Closed-walk bounds for the Γ-matrix Kitaev model on a bond-depleted simple cubic lattice, K = (2, 2, 3)

Spins 3/2, each with five anticommuting Hermitian matrices Γ that square to 1, sit on an infinite simple cubic lattice with 1/6 of its bonds removed. Its 3D cell has four sites (A1 to A4), and A3(1,0,0) is A3 shifted by (1,0,0) cells. Each cell's ten bonds form three symmetry classes:
class 1, K₁ = 2: A1–A3, A1–A3(1,0,0), A2–A4, A2–A4(1,0,0) (making chains)
class 2, K₂ = 2: A1–A4(0,0,1), A1–A4(1,0,1), A2–A3(0,1,0), A2–A3(1,1,0) (making chains)
class 3, K₃ = 3: A1–A2, A3–A4 (making dimers)
A site uses a different Γ for each of its bonds in H = Σ K ΓᵢΓⱼ. Bound the ground-state energy per site, e, without assuming a flux sector.

Bounds are rounded outwards (lower ones down, upper ones up). Gaps come from the printed bounds.

Kitaev's mapping turns H into free Majorana fermions with conserved bond signs uᵢⱼ = −uⱼᵢ = ±1. For the best signs, e = −⟨|ε|⟩/2, averaged over the eigenvalues ε of Mᵢⱼ = iKuᵢⱼ. Row sums show |ε| ≤ 11. The moments μₙ = ⟨εⁿ⟩ count closed walks, and odd loops cancel against their reverses. Let w₁, w₂ be the mean product of iu around these loops, from −1 (π flux) to 1:
w₁: A1–A2–A4–A3, two squares a cell
w₂: A1–A3–A2(0,−1,0)–A3(1,0,0), four squares a cell
With ΣK² = 25 at A1,
  μ₂ = 25
  μ₄ = 1105 + 144w₁ + 128w₂
  μ₆ = 58345 + 15984w₁ + 16128w₂ + 8448v
where −1 ≤ v ≤ 1 averages the 24 further loops a cell that 6 steps can trace.

Cauchy–Schwarz gives e ≥ −√μ₂/2 ≥ −2.5000. An even polynomial that touches t = |ε| from above at 4 and 7 uses more:
  116816 + 13605t² − 158t⁴ + t⁶ − 74536t = (t − 4)²(t − 7)²(149 + 22t + t²) ≥ 0.
Averaging gives 74536⟨|ε|⟩ ≤ 340696 − 6768w₁ − 4096w₂ + 8448v, which is at most 360008, at w₁ = −1, w₂ = −1 and v = 1. So e ≥ −4091/1694 > −2.4150.

For a trial sector, take u = 1 along each bond as listed, but −1 on A1–A4(0,0,1), A2–A3(1,1,0) and A3–A4, repeated in every cell. Then w₁ = −1 and w₂ = −1, and this sector has μ₄ = 833 and μ₆ = 31225. Hölder's inequality gives e ≤ −√(μ₂³/μ₄)/2 ≤ −2.1654, and polynomials under |ε| of degree 8 and 32 give −2.3086 and −2.3604. An uncertified band sum is −2.3616.

Any even polynomial above |ε| on [0, 11] bounds e from below once every loop is given its worst flux. A linear program picks one of each degree, and Sturm's theorem checks it. An entry keeps the bound of an earlier polynomial, of the same or a lower degree, where that is higher. The last two columns describe the uncertified optimum, and like the gap they use the loop relations.
degree | loop types | e ≥ | with loop relations | relative gap to −2.3604 | touches at t | w₁, w₂
2 | 0 | −2.5000 | −2.5000 | 5.9% | 5.0 | –
4 | 2 | −2.4579 | −2.4579 | 4.1% | 4.8, 11.0 | −1, −1
6 | 8 | −2.4149 | −2.3830 | 0.96% | 3.3, 6.4 | −0.97, −0.97
8 | 35 | −2.4149 | −2.3794 | 0.80% | 3.1, 6.2, 11.0 | −1, −1
10 | 250 | −2.4149 | −2.3712 | 0.46% | 2.8, 5.8, 7.5 | −0.98, −0.98
The 8478 loop relations at degree 10 are among the linear inequalities that follow when two loops' signs fix that of a third.

The best lower bound is the table's entry for degree 10 with loop relations, from a separate polynomial that isn't printed. So −2.3712 ≤ e ≤ −2.3604. At degree 10 with the loop relations, w₁ ≥ −0.82 would force e ≥ −2.3600, so over 91% of those squares have π flux; and w₂ ≥ −0.72 would force e ≥ −2.3598, so over 86% of those squares have π flux.